Energy bounds for the spin-1 Heisenberg chain with Fibonacci bonds

An infinite chain has spins Sₙ of length 1 (ħ = 1). A bond of type A adds 0.5 Sₙ·Sₙ₊₁ to H, and one of type B adds Sₙ·Sₙ₊₁. The letters are those of the infinite word that A → AB, B → A generates. Bound the ground-state energy per site, e.

Bounds are rounded outwards (lower ones down, upper ones up). Gaps come from the printed bounds.

The word begins ABAABABAABAABABAABABAABA. The letter counts transform by [[1, 1], [1, 0]], with leading eigenvalue (1 + √5)/2, so A and B have frequencies (−1 + √5)/2 and (3 − √5)/2. Counting longer words in the substituted ones gives theirs likewise. Share each term equally among the windows of three spins that hold it. H is the sum of the windows' operators, so e is at least the mean of their lowest levels.

bonds | frequency | operator | lowest level
AA | −2 + √5 | 0.25 S₁·S₂ + 0.25 S₂·S₃ | −0.75
AB | (3 − √5)/2 | 0.25 S₁·S₂ + 0.5 S₂·S₃ | −(2 + √7)/4 ≈ −1.16144
BA | (3 − √5)/2 | 0.5 S₁·S₂ + 0.25 S₂·S₃ | −(2 + √7)/4 ≈ −1.16144

So e ≥ −1.0644.

On four spins equal shares give −1.0933. Shares may depend on the word, if they still add up along the chain. These optimized and rounded ones do better:

bonds | frequency | operator | lowest level
AAB | −2 + √5 | 0.5 S₂·S₃ + 0.5 S₃·S₄ | −1.5
ABA | (3 − √5)/2 | 0 | 0
BAA | −2 + √5 | 0.5 S₁·S₂ + 0.5 S₂·S₃ | −1.5
BAB | (7 − 3√5)/2 | 0.5 S₁·S₂ + 0.5 S₂·S₃ + 0.5 S₃·S₄ | −(2 + √7)/2 ≈ −2.3229

So e ≥ −1.0472.

On five spins equal shares give −1.0349. These optimized and rounded ones do better:

bonds | frequency | operator | lowest level
AABA | −2 + √5 | 0.05 S₁·S₂ + 0.15 S₂·S₃ + 0.25 S₃·S₄ + 0.1 S₄·S₅ | −0.7959
ABAA | −2 + √5 | 0.1 S₁·S₂ + 0.25 S₂·S₃ + 0.15 S₃·S₄ + 0.05 S₄·S₅ | −0.7959
ABAB | (7 − 3√5)/2 | 0.1 S₁·S₂ + 0.35 S₂·S₃ + 0.15 S₃·S₄ + 0.15 S₄·S₅ | −1.1199
BAAB | −2 + √5 | 0.25 S₁·S₂ + 0.2 S₂·S₃ + 0.2 S₃·S₄ + 0.25 S₄·S₅ | −1.3285
BABA | (7 − 3√5)/2 | 0.15 S₁·S₂ + 0.15 S₂·S₃ + 0.35 S₃·S₄ + 0.1 S₄·S₅ | −1.1199

So e ≥ −1.0162.

From above, cut the chain into blocks in symmetrized ground states, so that cut bonds average to zero. For example, open blocks have ground energies −1.000 for A, −2.000 for B, −3.229 for AAB, −3.000 for ABA and −4.175 for BAB. Optimized cuts give e ≤ −0.763 for blocks of up to 2 spins, −0.887 for 4, −0.918 for 6, −0.938 for 8 and −0.945 for 10. With up to six, the main blocks are BAABA (29% of the spins), ABAAB (26%) and BAAB (20%). After 15 substitutions A and B become blocks of 1597 and 987 spins that tile the chain with the frequencies of A and B. On them, matrix-product states of bond dimension 16 have energies of at most −1577.81 and −975.51, so the mean energy over the mean length gives e ≤ −0.988.

In the optimized lower bounds below, each window may pass to the next any operator on their common spins, which can beat the shares printed above. A gap is the distance to −0.988, as a fraction of |e| ≈ 0.988.

spins | words | equal shares | gap | optimized | gap | time
3 | 3 | −1.0644 | 7.7% | −1.0644 | 7.7% | 0.2 s
4 | 4 | −1.0933 | 11% | −1.0472 | 6.0% | 0.4 s
5 | 5 | −1.0349 | 4.7% | −1.015 | 2.7% | 0.8 s
6 | 6 | −1.045 | 5.8% | −1.007 | 1.9% | 4 s

Hence −1.007 ≤ e ≤ −0.988. The lower bound comes from the optimized windows of six spins in this table, by a separate certificate that is not printed.